Casimir bounds for a Heisenberg magnet on an infinite decorated chain of five sites per cell

Site i has spin sᵢ and spin vector Sᵢ (ħ = 1). H is the sum of h over all shifts of the site numbers by multiples of 5. Enclose the ground-state energy per cell, e₀, for
  (a) h = 2S₁·S₂ + 2S₁·S₃ + 2S₁·S₄ + S₂·S₅ + S₂·S₆ + 2S₅·S₆ + 2S₅·S₉, with spin 1/2 on sites 1, 2, 3 and 5; 5/2 on site 4
  (b) h = S₁·S₂ + S₁·S₃ + S₁·S₄ + 2S₂·S₅ + S₂·S₆ + 2S₅·S₆ + 2S₅·S₉, with all spins 1/2
  (c) h = 3S₁·S₂ + S₁·S₃ + 3S₁·S₄ + S₂·S₅ + 3S₂·S₆ + 3S₅·S₆ + 3S₅·S₉, with all spins 1/2

Bounds are rounded outwards (lower ones down, upper ones up). Percentages come from the rounded numbers as printed.

(a) Giving each term its own lowest eigenvalue, e₀ ≥ −13. Larger blocks can do better, and the addition of angular momenta solves some of them. Translates of a term count as the same term.

If the spins of two groups of sites add up to p ≥ q, the scalar product of their spin vectors is at least −q(p + 1). Allowing stars (a site with some of its neighbours), write h as the sum of the left sides in
  S₉·S₅ ≥ −(1/2)·(7/2) = −7/4
  S₆·(S₅ + S₇ + S₈ + S₉) ≥ −(1/2)·5 = −5/2
  S₆·(S₂ + S₅ + S₇ + S₈ + S₉) ≥ −(1/2)·(11/2) = −11/4
  S₅·(S₂ + S₉) ≥ −(1/2)·4 = −2
The shared terms add up: 1 + 1 = 2 for S₅·S₉, S₅·S₆, S₁·S₂, S₁·S₃, S₁·S₄. So e₀ ≥ −9. Allowing fully connected groups gains nothing. Allowing bipartite blocks (two groups with every bond between them) gains nothing.

For an upper bound, take the state, repeated every five sites, with
  S₇ + S₈ + S₉ (spin 7/2) and S₅ + S₆ (spin 1) coupled to spin 5/2 up, with scalar product −9/2 and ⟨S₅ᶻ⟩ = ⟨S₆ᶻ⟩ = −5/14, ⟨S₇ᶻ⟩ = ⟨S₈ᶻ⟩ = 45/98, ⟨S₉ᶻ⟩ = 225/98
In a group of sites at its largest spin p, Sᵢ acts as sᵢ/p times the group's spin, and an inner bond gives sᵢsⱼ. The moments follow from a rule: if spins p and q are coupled to total spin S with Sᶻ = S, the first has the mean z component [S(S+1) + p(p+1) − q(q+1)]/(2S + 2). A bond between separate factors of the state gives ⟨Sᵢᶻ⟩⟨Sⱼᶻ⟩. This gives ⟨h⟩ = 2·(−9/28) + 2·(−9/28) + 2·(−45/28) + (45/98)·(−5/14) + (45/98)·(−5/14) + 2·(1/4) + 2·(−45/28) = −2587/343 ≤ −7.5422.

Hence −9 ≤ e₀ ≤ −7.5422, a gap of 19% of the trial energy's depth below the spectrum's mean (at 0). A ring of 10 sites gives −7.902 (uncertified).

(b) Term by term, e₀ ≥ −15/2.

Allowing stars, write h as the sum of the left sides in
  S₆·(S₂ + S₅ + S₇ + S₈ + S₉) ≥ −7/4
  S₅·(S₂ + S₉) ≥ −(1/2)·2 = −1
  S₅·(S₂ + S₆ + S₉) ≥ −(1/2)·(5/2) = −5/4
Here 1 + 1 = 2 for S₅·S₆, S₂·S₅, S₅·S₉. So e₀ ≥ −4.

Over all pairs of a group with total spin S, Σ Sᵢ·Sⱼ = [S(S+1) − Σ sᵢ(sᵢ+1)]/2. Allowing fully connected groups, write h as the sum of the left sides in
  S₁·(S₂ + S₃) ≥ −1
  S₅·(S₂ + S₉) ≥ −1
  S₂·S₅ + S₂·S₆ + S₅·S₆ ≥ (3/4 − 3·(3/4))/2 = −3/4
  S₅·S₆ + S₅·S₉ + S₆·S₉ ≥ −3/4
Here 1 + 1 = 2 for S₂·S₅, S₅·S₉, S₅·S₆. So e₀ ≥ −7/2 = −3.5. Allowing bipartite blocks gains nothing.

For an upper bound, take the state, repeated every five sites, with
  S₂ + S₉ (spin 1) and S₅ coupled to spin 1/2 up, with scalar product −1 and ⟨S₂ᶻ⟩ = ⟨S₉ᶻ⟩ = 1/3, ⟨S₅ᶻ⟩ = −1/6
  the singlet S₁·S₃ = −3/4
This gives ⟨h⟩ = −3/4 + 2·(−1/2) + 2·(−1/2) = −11/4 = −2.75.

Hence −3.5 ≤ e₀ ≤ −2.75, a gap of 27% of the trial energy's depth below the spectrum's mean (at 0). A ring of 10 sites gives −3.056.

(c) Term by term, e₀ ≥ −51/4.

Allowing stars, write h as the sum of the left sides in
  2S₉·S₅ ≥ −2·(1/2)·(3/2) = −3/2
  2S₆·(S₂ + S₅ + S₇ + S₉) ≥ −2·(1/2)·3 = −3
  S₆·(S₂ + S₅ + S₇ + S₈ + S₉) ≥ −7/4
  S₅·(S₂ + S₉) ≥ −1
Here 2 + 1 = 3 for S₅·S₉, S₂·S₆, S₅·S₆, S₁·S₂, S₁·S₄. So e₀ ≥ −29/4 = −7.25.

Allowing fully connected groups, write h as the sum of the left sides in
  S₆·(S₂ + S₇) ≥ −1
  S₆·(S₂ + S₇ + S₈) ≥ −5/4
  S₂·(S₁ + S₅ + S₆) ≥ −5/4
  3[S₅·S₆ + S₅·S₉ + S₆·S₉] ≥ 3(3/4 − 3·(3/4))/2 = −9/4
Here 1 + 1 + 1 = 3 for S₂·S₆, S₁·S₂. So e₀ ≥ −23/4 = −5.75. Allowing bipartite blocks gains nothing.

For an upper bound, take the state, repeated every five sites, with
  the singlets S₁·S₂ = S₅·S₉ = −3/4
  S₃ᶻ = 1/2
This gives ⟨h⟩ = 3·(−3/4) + 3·(−3/4) = −9/2 = −4.5.

Hence −5.75 ≤ e₀ ≤ −4.5, a gap of 28% of the trial energy's depth below the spectrum's mean (at 0). A ring of 10 sites gives −5.368.